Order of two Bloch levels at X in a rectangular lattice with plane group pg

A particle in the infinite continuum has H = −∇² + V, with

V = 0.3 C₁ + 0.2 C₂ − 0.2 C₃ + 0.2 C₄
C₁ = cos x
C₂ = sin x sin y
C₃ = sin x cos y
C₄ = sin 2x cos y

The coordinates are the phases bᵢ·r of the cell's reciprocal basis, so ∇² = ∂x² + 2∂y², with energies in units of ħ²b₁²/2m. Reciprocal vectors G = (h, j) have integer entries, and |G|² = h² + 2j².

At Bloch vector k = (1/2, 0), sector A is odd under (x, y) → (−x, y + π). Sector B is even under (−x, y + π). Bound their lowest levels, E_A and E_B, and Δ = E_B − E_A.

Bounds are rounded outwards (lower ones down, upper ones up). Percentages, and bounds on Δ for this V, come from the printed numbers.

Term by term V ≥ −(0.3×1 + 0.2×1 + 0.2×1 + 0.2×1) = −0.9, and subdividing the cell proves V ≥ v = −0.583.

Sector A has symmetrized waves of kinetic energy 0.25, 2.25, 2.25, …, of which ten are needed.

function | kinetic energy t | mean square
f₁ = sin(x/2) | 0.25 | 1/2
f₂ = sin(3x/2) | 2.25 | 1/2
f₃ = cos(x/2) cos y | 2.25 | 1/4
f₄ = cos(x/2) sin y | 2.25 | 1/4
f₅ = cos(3x/2) cos y | 4.25 | 1/4
f₆ = cos(3x/2) sin y | 4.25 | 1/4
f₇ = sin(5x/2) | 6.25 | 1/2
f₈ = cos(5x/2) cos y | 8.25 | 1/4
f₉ = cos(5x/2) sin y | 8.25 | 1/4
f₁₀ = cos(7x/2) cos y | 14.25 | 1/4

C₁f₁ = −(1/2) f₁ + (1/2) f₂
C₂f₁ = (1/2) f₄ − (1/2) f₆
C₃f₁ = (1/2) f₃ − (1/2) f₅
C₄f₁ = (1/2) f₅ − (1/2) f₈
Vf₁ = −0.15 f₁ + 0.15 f₂ − 0.1 f₃ + 0.1 f₄ + 0.2 f₅ − 0.1 f₆ − 0.1 f₈
C₁f₂ = (1/2) f₁ + (1/2) f₇
C₂f₂ = (1/2) f₄ − (1/2) f₉
C₃f₂ = (1/2) f₃ − (1/2) f₈
C₄f₂ = (1/2) f₃ − (1/2) f₁₀
Vf₂ = 0.15 f₁ + 0.1 f₄ + 0.15 f₇ + 0.1 f₈ − 0.1 f₉ − 0.1 f₁₀

So f₁ has energy θ = 0.25 − 0.15 = 0.1, and squared couplings (after normalization) w₂ = 0.15² = 0.0225, w₃ = 0.1²/2 = 0.005, w₄ = 0.1²/2 = 0.005, w₅ = 0.2²/2 = 0.02, w₆ = 0.1²/2 = 0.005 and w₈ = 0.1²/2 = 0.005. Orthogonal to f₁ and f₂, H ≥ t + v ≥ 2.25 − 0.583 = 1.667. So E = 0.076 is a lower bound if the Schur complement of H − E on f₁ and f₂ is nonnegative. Each other function lowers that by at most the product of its couplings over t + v − E, which leaves 1/2 × [[a, b], [b, c]], with
a = 0.024 − 0.01/1.591 − 0.025/3.591 − 0.005/7.591 ≥ 0.01009
c = 2.174 − 0.005/1.591 − 0.0225/5.591 − 0.01/7.591 − 0.005/13.591 ≥ 2.16514
|b| = |0.15 − 0.005/1.591 + 0.005/7.591| ≤ 0.14752
As a > 0 and ac ≥ b², E_A ≥ 0.076. From above, f₁ + u f₂ has energy (0.1 + 0.3 u + 2.25 u²)/(1 + u²), and u = −0.069 gives E_A ≤ 0.0896.

Sector B starts at t = 0.25, 2.25, 2.25, …, of which ten are needed.

function | t | mean square
g₁ = cos(x/2) | 0.25 | 1/2
g₂ = cos(3x/2) | 2.25 | 1/2
g₃ = sin(x/2) sin y | 2.25 | 1/4
g₄ = sin(x/2) cos y | 2.25 | 1/4
g₅ = sin(3x/2) sin y | 4.25 | 1/4
g₆ = sin(3x/2) cos y | 4.25 | 1/4
g₇ = cos(5x/2) | 6.25 | 1/2
g₈ = sin(5x/2) sin y | 8.25 | 1/4
g₉ = sin(5x/2) cos y | 8.25 | 1/4
g₁₀ = sin(7x/2) cos y | 14.25 | 1/4

C₁g₁ = (1/2) g₁ + (1/2) g₂
C₂g₁ = (1/2) g₃ + (1/2) g₅
C₃g₁ = (1/2) g₄ + (1/2) g₆
C₄g₁ = (1/2) g₆ + (1/2) g₉
Vg₁ = 0.15 g₁ + 0.15 g₂ + 0.1 g₃ − 0.1 g₄ + 0.1 g₅ + 0.1 g₉
C₁g₂ = (1/2) g₁ + (1/2) g₇
C₂g₂ = −(1/2) g₃ + (1/2) g₈
C₃g₂ = −(1/2) g₄ + (1/2) g₉
C₄g₂ = (1/2) g₄ + (1/2) g₁₀
Vg₂ = 0.15 g₁ − 0.1 g₃ + 0.2 g₄ + 0.15 g₇ + 0.1 g₈ − 0.1 g₉ + 0.1 g₁₀

Here θ = 0.25 + 0.15 = 0.4, and w₂ = 0.15² = 0.0225, w₃ = 0.1²/2 = 0.005, w₄ = 0.1²/2 = 0.005, w₅ = 0.1²/2 = 0.005 and w₉ = 0.1²/2 = 0.005. Keeping g₁ and g₂, with E = 0.3758 below 2.25 − 0.583:
a = 0.0242 − 0.01/1.2912 − 0.005/3.2912 − 0.005/7.2912 ≥ 0.01425
c = 1.8742 − 0.025/1.2912 − 0.0225/5.2912 − 0.01/7.2912 − 0.005/13.2912 ≥ 1.84883
|b| = |0.15 + 0.015/1.2912 + 0.005/7.2912| ≤ 0.16231
As a > 0 and ac ≥ b², E_B ≥ 0.3758. From above, g₁ + u g₂ has energy (0.4 + 0.3 u + 2.25 u²)/(1 + u²), and u = −0.081 gives E_B ≤ 0.3880.

So far 0.2862 ≤ Δ ≤ 0.312, which already puts A lower. Now let P project on a sector's n functions of least kinetic energy, listed above or not. Ritz's upper bound ignores the rest. Schur's lower bound keeps the couplings to them, but lowers V to −0.583 among them. Aronszajn's lowers W = V + 0.583 ≥ 0 to WP(PWP)⁻¹PW, and also bounds the second level, which Temple's inequality needs.

sector | n | Ritz (upper) | Schur | Aronszajn | Temple | (upper − best lower)/splitting | time
A | 1 | 0.100 | 0.072 | 0.073 | 0.060 | 9.0% | 3 ms
A | 4 | 0.0856 | 0.0773 | 0.0775 | 0.0702 | 2.7% | 3 ms
A | 11 | 0.0783300 | 0.0783234 | 0.0783235 | 0.0782896 | 0.0022% | 3 ms
A | 25 | 0.07832376 | 0.07832374 | 0.07832374 | 0.07832361 | 6.7×10⁻⁶% | 4 ms
B | 1 | 0.400 | 0.372 | 0.373 | 0.366 | 9.0% | 3 ms
B | 4 | 0.3807 | 0.3784 | 0.3785 | 0.3742 | 0.73% | 3 ms
B | 11 | 0.378753 | 0.378739 | 0.378739 | 0.378667 | 0.0047% | 3 ms
B | 25 | 0.37874027 | 0.37874025 | 0.37874025 | 0.37874004 | 6.7×10⁻⁶% | 4 ms

Hence 0.30041649 ≤ Δ ≤ 0.30041653, and A is lower. Among all the levels at this k (uncertified), E_A is band 1 and E_B is band 2.

First-order perturbation theory gives Δ = 0.3. Second order gives 0.1 − 0.0325/2 − 0.025/4 − 0.005/8 ≈ 0.07688 for A, which is provably too low, by about 0.48% of |Δ|. For B it gives 0.4 − 0.0325/2 − 0.005/4 − 0.005/8 ≈ 0.38188, which is provably too high, by about 1.0% of |Δ|.

By Hellmann–Feynman, ⟨C⟩ is a level's slope in that term's amplitude. The means in the converged states are uncertified, and the last column is proved.

term | mean in f₁ | in state A | in g₁ | in state B | Δ without the term
C₁ | −1/2 | −0.56 | 1/2 | 0.41 | [0.00495, 0.00496]
C₂ | 0 | −0.03 | 0 | −0.04 | [0.301, 0.302]
C₃ | 0 | 0.05 | 0 | 0.04 | [0.297, 0.298]
C₄ | 0 | −0.03 | 0 | −0.01 | [0.295, 0.296]